Euler–Rayleigh sums for a finite-range well in four dimensions

(a) A particle in four dimensions has H = p² − λv, with ħ = 1, v = 1/r − r for r < 1 and v = 0 beyond. Enclose the coupling λ₁ above which it has a negative level. Also bound the next such coupling λ₂ with the same symmetry.
(b) Enclose the coupling λ₁ above which it has a negative level with angular momentum ℓ = 1. The rest is as in (a).
(c) Enclose the coupling λ₁ above which it has a negative level with angular momentum ℓ = 2. The rest is as in (a).

Bounds are rounded outwards (lower ones down, upper ones up). Gaps and percentages come from the rounded numbers as printed.

(a) The lowest state f is radial. Here ∇²f = f″ + 3f′/r, with weight r³. At zero energy f ∝ 1/r² outside, so f′(1) = −2f(1). The regular solution of −∇²f = λvf is Σ(−λ)ᵏfₖ, with f₀ = 1, and each rⁿ in vfₖ puts rⁿ⁺²/((n + 2)(n + 4)) into fₖ₊₁. With cₖ = fₖ(1) + fₖ′(1)/2, Σ(−λ)ᵏcₖ is entire of order ½ and equals Π(1 − λ/λⱼ). Newton's identities give sₖ = Σλⱼ⁻ᵏ, and sₖ^(−1/k) < λ₁ < sₖ₋₁/sₖ.

Order 1:
  f₁ = r/3 − r³/15
  c₁ = 1/2 − 1/6 = 1/3
  s₁ = c₁ = 1/3
so λ₁ ≥ 3.

Order 2:
  f₂ = r²/24 − r⁴/60 + r⁶/720
  c₂ = 1/12 − 1/20 + 1/180 = 7/180
  s₂ = c₁s₁ − 2c₂ = 1/9 − 7/90 = 1/30
so λ₁ ≥ 5.47 and λ₁ ≤ 10.

Order 3:
  f₃ = r³/360 − r⁵/600 + 13r⁷/45360 − r⁹/71280
  c₃ = 1/144 − 7/1200 + 13/10080 − 1/12960 = 527/226800
  s₃ = c₁s₂ − c₂s₁ + 3c₃ = 1/90 − 7/540 + 527/75600 = 43/8400
so λ₁ ≥ 5.802 and λ₁ ≤ 6.512.

Order 4:
  f₄ = r⁴/8640 − r⁶/10800 + 443r⁸/18144000 − r¹⁰/399168 + r¹²/11975040
  c₄ = 1/2880 − 1/2700 + 443/3628800 − 1/66528 + 1/1710720 = 10117/119750400
  s₄ = c₁s₃ − c₂s₂ + c₃s₁ − 4c₄ = 43/25200 − 7/5400 + 527/680400 − 10117/29937600 = 1207/1425600
so λ₁ ≥ 5.862 and λ₁ ≤ 6.047.

So 5.862 ≤ λ₁ ≤ 6.047, a gap of 3.1% of λ₁ itself. Numerically (uncertified) λ₁ ≈ 5.8805. On the same scale the lower bounds 3.000, 5.470, 5.802 and 5.862 miss it by 49%, 7.0%, 1.3% and 0.31%, and the upper bounds 10.000, 6.512 and 6.047 by 70%, 11% and 2.8%.

Removing the first term from s₂, which works best, gives λ₂ ≥ (1/30 − 1/6.047²)^(−1/2) ≥ 12.9, against about 17.9 (uncertified).

(b) Writing ψ = rYf(r), with Y a spherical harmonic, makes f a radial function in 6 dimensions, with ∇²f = f″ + 5f′/r and weight r⁵. At zero energy f ∝ 1/r⁴ outside, so f′(1) = −4f(1). The regular solution of −∇²f = λvf is Σ(−λ)ᵏfₖ, with f₀ = 1, and each rⁿ in vfₖ puts rⁿ⁺²/((n + 2)(n + 6)) into fₖ₊₁. With cₖ = fₖ(1) + fₖ′(1)/4, Σ(−λ)ᵏcₖ is entire of order ½ and equals Π(1 − λ/λⱼ).

Order 1:
  f₁ = r/5 − r³/21
  c₁ = 1/4 − 1/12 = 1/6
  s₁ = c₁ = 1/6
so λ₁ ≥ 6.

Order 2:
  f₂ = r²/60 − 13r⁴/1680 + r⁶/1260
  c₂ = 1/40 − 13/840 + 1/504 = 29/2520
  s₂ = c₁s₁ − 2c₂ = 1/36 − 29/1260 = 1/210
so λ₁ ≥ 14.4 and λ₁ ≤ 35.

Order 3:
  f₃ = r³/1260 − 41r⁵/75600 + 43r⁷/388080 − r⁹/147420
  c₃ = 1/720 − 41/33600 + 43/141120 − 1/45360 = 1433/3175200
  s₃ = c₁s₂ − c₂s₁ + 3c₃ = 1/1260 − 29/15120 + 1433/1058400 = 9/39200
so λ₁ ≥ 16.33 and λ₁ ≤ 20.75.

So 16.33 ≤ λ₁ ≤ 20.75, a gap of 26% of λ₁ itself. Numerically (uncertified) λ₁ ≈ 17.070. On the same scale the lower bounds 6.00, 14.40 and 16.33 miss it by 65%, 16% and 4.3%, and the upper bounds 35.00 and 20.75 by 105% and 22%.

Removing the first term from s₃, which works best, gives λ₂ ≥ (9/39200 − 1/20.75³)^(−1/3) ≥ 20.4, against about 35.7 (uncertified).

(c) Writing ψ = r²Yf(r), with Y a spherical harmonic, makes f a radial function in 8 dimensions, with ∇²f = f″ + 7f′/r and weight r⁷. At zero energy f ∝ 1/r⁶ outside, so f′(1) = −6f(1). The regular solution of −∇²f = λvf is Σ(−λ)ᵏfₖ, with f₀ = 1, and each rⁿ in vfₖ puts rⁿ⁺²/((n + 2)(n + 8)) into fₖ₊₁. With cₖ = fₖ(1) + fₖ′(1)/6, Σ(−λ)ᵏcₖ is entire of order ½ and equals Π(1 − λ/λⱼ).

Order 1:
  f₁ = r/7 − r³/27
  c₁ = 1/6 − 1/18 = 1/9
  s₁ = c₁ = 1/9
so λ₁ ≥ 9.

Order 2:
  f₂ = r²/112 − 17r⁴/3780 + r⁶/1944
  c₂ = 1/84 − 17/2268 + 1/972 = 37/6804
  s₂ = c₁s₁ − 2c₂ = 1/81 − 37/3402 = 5/3402
so λ₁ ≥ 26 and λ₁ ≤ 75.6.

Order 3:
  f₃ = r³/3024 − 29r⁵/118800 + 341r⁷/6191640 − r⁹/262440
  c₃ = 1/2016 − 29/64800 + 341/2857680 − 1/104976 = 20357/128595600
  s₃ = c₁s₂ − c₂s₁ + 3c₃ = 5/30618 − 37/61236 + 20357/42865200 = 1457/42865200
so λ₁ ≥ 30.8 and λ₁ ≤ 43.3.

So 30.8 ≤ λ₁ ≤ 43.3, a gap of 37% of λ₁ itself. Numerically (uncertified) λ₁ ≈ 33.42. On the same scale the lower bounds 9.0, 26.0 and 30.8 miss it by 73%, 22% and 7.8%, and the upper bounds 75.6 and 43.3 by 126% and 30%.

Removing the first term from s₃, which works best, gives λ₂ ≥ (1457/42865200 − 1/43.3³)^(−1/3) ≥ 35.8, against about 58.6 (uncertified).